Two-sided bounds on the detachment energies of BO₂⁻

BO₂⁻ is linear, in the order O–B–O along z. It has O–B = 1.26 Å. Ĥ is the Coulomb Hamiltonian of 12 electrons (10 more are frozen) in 9 orbitals: 4σg² 3σu² 1πu⁴ 1πg⁴ of Hartree–Fock (RHF) in aug-cc-pVDZ, and the span of their 3 most occupied MP2 natural virtuals. Its rounded integrals define a finite-basis problem, not the continuum one. Energies are in eV, with totals counted from E(RHF) = −174.572 Eh. The Fock levels are 4σg −10.28 (85% on O), 3σu −9.53 (91% on O), 1πu −8.18 (70% on O), 1πg −5.64 (100% on O), 2πu 20.27 (65% on B) and 5σg 27.91. Percentages are uncertified weights of orbitals on sets of like atoms and, below, of vectors in excitations i → a of the RHF determinant (only the largest are listed).

ψ is the lowest of 362 ¹Ag states (in D₂h). Bound the vertical detachment energies I₁ ≤ I₂ ≤ …, counted within each symmetry, to ²B₃g, ²B₃u and ²B₁u states of BO₂ in the same orbitals, with trial spaces of up to n + 1 holes and n particles (1h, 2h1p, …) and sharp floors under higher levels. Bounds are rounded outwards. Widths are taken from the printed bounds; other table entries, intermediate steps and diagnostics use unrounded values.

As exceptions, the intervals for I + ε and comparisons between bounds come from the printed numbers. In the tables, the Ritz value θ₁ is an upper bound, and so is rounded up.

A converged Temple bound fixes ψ's energy at −2.2959. Counted from there, Ritz values θ_j are upper bounds on I_j. Let W be the Gram matrix of their residuals, with W₁₁ = σ₁². Let β_m be level m + 1, rounded down after an untimed diagonalization and proved by a Cholesky factorization, so that I_(m+1) ≥ β_m. If θ_m < β_m, the eigenvalues of the m×m matrix θ_j δ_jk − W_jk/√((β_m − θ_j)(β_m − θ_k)) are lower bounds on I₁ to I_m (Lehmann; Temple for m = 1).

²B₃g has 756 states, beginning with 93% 1πg hole, 97% 1πu 1πg → 2πu, 97% 1πu 1πg → 2πu and 97% 1πu 1πg → 2πu, and β₁ = 18.65, β₂ = 19.91 and β₃ = 20.00. The bare 1πg hole has θ = 5.640 + 2.296, and 39% of its variance is from 2h1p terms; its largest part is 27% 1πu 1πg → 2πu. At 4h3p, θ₁ = 4.593, θ₂ = 18.713, W₁₁ = 3.781, W₂₂ = 5.225 and |W₁₂| = 0.05735. Temple gives I₁ ≥ 4.593 − 3.781/(18.65 − 4.593) ≈ 4.32. For m = 2 the diagonal is 4.593 − 3.781/15.317 = 4.35 and 18.713 − 5.225/1.197 = 14.35, and the coupling 0.05735/√(15.317×1.197) = 0.0134, so I₁ ≥ 4.34 and I₂ ≥ 14.34.
space | size | ms | θ₁ | σ₁ | I₁ ≥ (m = 1) | I₁ ≥ (m = 2) | I₁ ≥ (m = 3) | I₂ without β₁
1h | 1 | 1 | 7.94 | 13.1 | −8.08 | – | – | –
2h1p | 15 | 2 | 6.11 | 9.26 | −0.73 | – | – | ≤ 19.98
3h2p | 102 | 3 | 4.72 | 3.89 | 3.62 | −41.17 | – | [3.71, 19.33]
4h3p | 322 | 10 | 4.60 | 1.94 | 4.32 | 4.34 | −171 | [14.34, 18.72]
5h4p | 591 | 34 | 4.559 | 0.588 | 4.534 | 4.536 | 4.536 | [18.51, 18.66]
6h5p | 729 | 58 | 4.5566 | 0.0974 | 4.5558 | 4.5559 | 4.5559 | [18.6556, 18.6564]
At 4h3p, m = 3 is 630 times looser than Temple.

²B₃u has 768 states, beginning with 91% 1πu hole, 71% 1πg² → 2πu, 70% 1πg² → 2πu and 66% 1πg² → 2πu, and β₁ = 18.07, β₂ = 18.57 and β₃ = 19.25. The bare 1πu hole has θ = 8.182 + 2.296, and 32% of its variance is from 2h1p terms; its largest part is 23% 1πu 1πg² → 2πu². At 3h2p, Temple gives I₁ ≥ 7.190 − 3.767²/(18.07 − 7.190) ≈ 5.88.
space | size | ms | θ₁ | σ₁ | I₁ ≥ (m = 1) | I₁ ≥ (m = 2) | I₁ ≥ (m = 3)
1h | 1 | 1 | 10.48 | 12.9 | −11.61 | – | –
2h1p | 15 | 2 | 8.73 | 9.54 | −1.02 | – | –
3h2p | 102 | 3 | 7.20 | 3.77 | 5.88 | – | −477
4h3p | 334 | 10 | 7.09 | 1.96 | 6.73 | 5.71 | 6.76
5h4p | 603 | 34 | 7.045 | 0.582 | 7.013 | 7.015 | 7.016
6h5p | 741 | 51 | 7.0423 | 0.0769 | 7.0417 | 7.0417 | 7.0418
At 3h2p, m = 3 is 370 times looser than Temple.

²B₁u has 756 states, beginning with 91% 3σu hole, 52% 4σg 1πg → 2πu, 55% 4σg 1πg → 2πu and 57% 4σg 1πg → 2πu, and β₁ = 21.24, β₂ = 21.61 and β₃ = 22.69. The bare 3σu hole has θ = 9.531 + 2.296, and 42% of its variance is from 2h1p terms; its largest part is 24% 4σg 1πg → 2πu. At 2h1p, Temple gives I₁ ≥ 9.642 − 9.342²/(21.24 − 9.642) ≈ 2.11.
space | size | ms | θ₁ | σ₁ | I₁ ≥ (m = 1) | I₁ ≥ (m = 2) | I₁ ≥ (m = 3)
1h | 1 | 1 | 11.83 | 13.7 | −8.05 | – | –
2h1p | 15 | 3 | 9.65 | 9.34 | 2.11 | – | –
3h2p | 102 | 3 | 8.22 | 4.08 | 6.93 | – | −52.28
4h3p | 322 | 10 | 8.08 | 2.08 | 7.74 | −0.14 | 7.77
5h4p | 591 | 37 | 8.033 | 0.627 | 8.002 | 8.003 | 8.005
6h5p | 729 | 62 | 8.0299 | 0.105 | 8.0290 | 8.0290 | 8.0291
At 3h2p, m = 3 is 47 times looser than Temple.

The best bounds, including those from β, compare with Koopmans' theorem (ε is the Fock level, as rounded) as follows, for the distinct tabulated levels enclosed to within 2 eV:
state | largest part | I | width/I | Koopmans' −ε | I + ε
1 ²B₃g | 93% 1πg hole | [4.5559, 4.5566] | 0.015% | 5.64 | [−1.0841, −1.0834]
1 ²B₃u | 91% 1πu hole | [7.0418, 7.0423] | 0.0071% | 8.18 | [−1.1382, −1.1377]
1 ²B₁u | 91% 3σu hole | [8.0291, 8.0299] | 0.010% | 9.53 | [−1.5009, −1.5001]
2 ²B₃g | 97% 1πu 1πg → 2πu | [18.6556, 18.6564] | 0.0043% | – | –